Blume–Emery–Griffiths model on the stacked honeycomb lattice, with J₁, J₂, J₃, K₁, h and D

The infinite stacked honeycomb lattice consists of the integer points (x, y, z) with x − y not divisible by 3, with metric R² = x² + xy + y² + 2z². Each site has a spin S = 0 or ±1, and H = Σ J SᵢSⱼ + Σ K Sᵢ²Sⱼ² + Σ D Sᵢ² − Σ h Sᵢ, counting each pair once, with couplings labelled by symmetry class.

class | R² | example | pairs per site
1 | 1 | (1,0,0) to (0,1,0) | 3/2
2 | 2 | (1,0,0) to (1,0,1) | 1
3 | 3 | (0,1,0) to (1,0,1), Δz = ±1 | 3

Bound the ground-state energy per site, E₀, for (J₁, J₂, J₃, K₁, h, D) = (3, 2, −2, 1, 15, 6), (6, 2, 1, 2, 14, 3) and (3, 1, 1, −1, 16, 2).

With spatial averages M = ⟨S⟩, Q = ⟨S²⟩, C = ⟨SᵢSⱼ⟩ and X = ⟨Sᵢ²Sⱼ²⟩, the energy per site is E = (3/2)J₁C₁ + J₂C₂ + 3J₃C₃ + (3/2)K₁X₁ − hM + DQ. An inequality that holds in every state of a small cluster can be averaged over all the cluster's symmetry images. That makes it a linear constraint on these moments in any configuration, periodic or not. Below, a, b, c, … are the values on a cluster's sites, in order, and brackets give the classes of their pairs. Each step adds a constraint that the last optimum violates, and minimizes E again. The steps were picked from a wider search, with the final certificate known.

For (3, 2, −2, 1, 15, 6), E = −15M + 6Q + (9/2)C₁ + 2C₂ − 6C₃ + (3/2)X₁. Term by term, E ≥ −55/2 at the moments (M, Q, C₁, C₂, C₃, X₁) = (1, 0, −1, −1, 1, 0).
On the site a (1,0,0), the integer N = a has ⟨N⟩ = M and ⟨N²⟩ = Q, so N(N−1) ≥ 0 gives L₁ = −M + Q ≥ 0. It was −1 at the last optimum; now linear programming gives E ≥ −43/2 at (1, 1, −1, −1, 1, 0).
On (1,0,0), (0,1,0) [in class 1], (a+b−1)(a+b−2) ≥ 0 gives L₂ = 1 − 3M + Q + C₁ ≥ 0. It was −2; now E ≥ −25/2 at (1, 1, 1, −1, 1, 0).
On (1,0,0), (1,0,1) [in class 2], (a+b)(a+b−1) ≥ 0 gives L₃ = −M + Q + C₂ ≥ 0. It was −1; now E ≥ −65/6 at (1/3, 1, −1, −2/3, 1, 0).
On the sites of L₂, (a+b)(a+b−1) ≥ 0 gives L₄ = −M + Q + C₁ ≥ 0. It was −1/3; now E ≥ −43/4 at (1/2, 1, −1/2, −1/2, 1, 0).
On the sites of L₂, −a² − b² + a²b² ≥ −1 in all 3² states, so L₅ = 1 − 2Q + X₁ ≥ 0. It was −1; now E ≥ −21/2 at (1/2, 1/2, 0, 0, 1, 0).
On (0,1,0), (1,0,1) [in class 3], (a−b)(a−b−1) ≥ 0 gives L₆ = Q − C₃ ≥ 0. It was −1/2; now E ≥ −37/4 at (1/2, 1, −1/2, −1/2, 1, 1).
On the sites of L₂, −a − b + a² + b² + ab − a²b² ≥ 0 in all 3² states, so L₇ = −2M + 2Q + C₁ − X₁ ≥ 0. It was −1/2; now E ≥ −9 at (1, 1, 1, 0, 1, 1).
On the sites of L₃, (a+b−1)(a+b−2) ≥ 0 gives L₈ = 1 − 3M + Q + C₂ ≥ 0. It was −1; now E ≥ −15/2 at (1/2, 1/2, 0, 0, 1/2, 0).
The certificate is E + 15/2 = L₂ + (1/2)L₃ + 5L₅ + 6L₆ + (7/2)L₇ + (3/2)L₈, in which no term is negative. From above, a search of periodic cells suggests S = +1 where 2x − 2y + 3z ≡ 1, 2 mod 6; otherwise S = 0 (4-site cell). Per cell SᵢSⱼ sums to 0 over 6, 0 over 4 and 6 over 12 pairs, which matches the optimum, so E₀ = −15/2.
Relative to the ordering energy (a uniformly random configuration’s energy minus this one’s), 14/3 + 15/2 = 73/6, the gap went 164%, 115%, 41%, 27%, 27%, 25%, 14%, 12%, 0, and dropping one constraint reopens it to 27% (L₅), 25% (L₆), 14% (L₇) or 12% (L₈). Dropping just L₂ or L₃ costs nothing. For general couplings the multipliers are 3J₃ + 3K₁ + D − J₂ on L₂, (3J₁ + 2J₂ + 3J₃ + 3K₁ − h + D)/2 on L₃, (3J₁ + 2J₂ − 6J₃ − 3K₁ − 2D)/2 on L₅, −3J₃ on L₆, (3J₁ + 2J₂ − 6J₃ − 6K₁ − 2D)/2 on L₇ and (h − 3J₁ − 3J₃ − 3K₁ − D)/2 on L₈. Varying h alone, the proof holds for 12 ≤ h ≤ 16. Above 16 the structure is beaten by S = +1 everywhere, with moments (1, 1, 1, 1, 1, 1).

For (6, 2, 1, 2, 14, 3), E = −14M + 3Q + 9C₁ + 2C₂ + 3C₃ + 3X₁. With L₁ to L₈, E ≥ −17/2 at (1/2, 1/2, 0, 0, −1, 0).
On the sites of L₆, (a+b)(a+b−1) ≥ 0 gives L₉ = −M + Q + C₃ ≥ 0. It was −1; now E ≥ −8 at (0, 1, −1, −1, −1, 1).
On the right triangle a (1,0,0), b (0,1,0), c (1,0,1) [ab in class 1; ac in 2; bc in 3], −a − 2b − c + 2b² + 2ab + ac + 2bc ≥ −1 in all 3³ states, so L₁₀ = 1 − 4M + 2Q + 2C₁ + C₂ + 2C₃ ≥ 0. It was −2; now E ≥ −11/2 at (1/2, 1/2, 0, 0, 0, 0).
On the rectangle a (1,0,0), b (0,1,0), c (1,0,1), d (0,1,1) [ab, cd in 1; ac, bd in 2; ad, bc in 3], N = a+b+c+d has ⟨N⟩ = 4M and ⟨N²⟩ = 4Q + 4C₁ + 4C₂ + 4C₃, so (N−1)(N−2) ≥ 0 gives L₁₁ = 1 − 6M + 2Q + 2C₁ + 2C₂ + 2C₃ ≥ 0. It was −1; now E ≥ −19/4 at (1/4, 3/4, −1/2, 1/2, −1/2, 1/2).
The certificate is E + 19/4 = 6L₄ + (7/2)L₅ + (1/2)L₇ + (1/2)L₉ + (1/2)L₁₀ + (3/4)L₁₁. Take S = −1 where 2x − 2y + 3z ≡ 2 mod 6; S = 0 for 5; otherwise S = +1 (4-site cell). Per cell SᵢSⱼ sums to −3 over 6, 2 over 4 and −6 over 12 pairs, which matches the optimum, so E₀ = −19/4.
Relative to the ordering energy, 10/3 + 19/4 = 97/12, the gap went 46%, 40%, 9.3%, 0, and dropping one constraint reopens it to 34% (L₄), 40% (L₅), 3.1% (L₇), 3.1% (L₉), 3.1% (L₁₀) or 9.3% (L₁₁). As C₂ = 1/2 − L₅ − L₇ − L₉ + (1/2)L₁₁, any configuration within ε of E₀ has 1/2 − 2ε ≤ C₂ ≤ 1/2 + (2/3)ε.

For (3, 1, 1, −1, 16, 2), E = −16M + 2Q + (9/2)C₁ + C₂ + 3C₃ − (3/2)X₁. With L₁ to L₁₁, E ≥ −10 at (1, 1, 1, 1, 0, 1).
On the sites of L₆, −a − b + ab ≥ −1 in all 3² states, so L₁₂ = 1 − 2M + C₃ ≥ 0. It was −1; now E ≥ −31/4 at (5/8, 1, 1/4, −1/8, 1/4, 1).
On the sites of L₃, −a − b + ab ≥ −1 in all 3² states, so L₁₃ = 1 − 2M + C₂ ≥ 0. It was −3/8; now E ≥ −15/2 at (1/2, 1, 0, 0, 0, 1).
The certificate is E + 15/2 = (8/3)L₅ + (25/6)L₇ + (1/6)L₁₁ + (8/3)L₁₂ + (2/3)L₁₃ + (4/3)(1 − Q). Take S = −1 where 2x − 2y + 3z ≡ 1 mod 6; otherwise S = +1 (4-site cell). Per cell SᵢSⱼ sums to 0 over 6, 0 over 4 and 0 over 12 pairs, which matches the optimum, so E₀ = −15/2.
Relative to the ordering energy, 2/3 + 15/2 = 49/6, the gap went 31%, 3.1%, 0, and dropping one constraint reopens it to 12% (L₅), 21% (L₇), 2.0% (L₁₁), 31% (L₁₂) or 3.1% (L₁₃). The simpler choice of S = +1 everywhere has moments (1, 1, 1, 1, 1, 1), so the certificate's nonzero term is L₁₁ = 3, and it lies (1/6)·3 = 1/2 above the lower bound.

The searches whose results were kept took 0.3 s.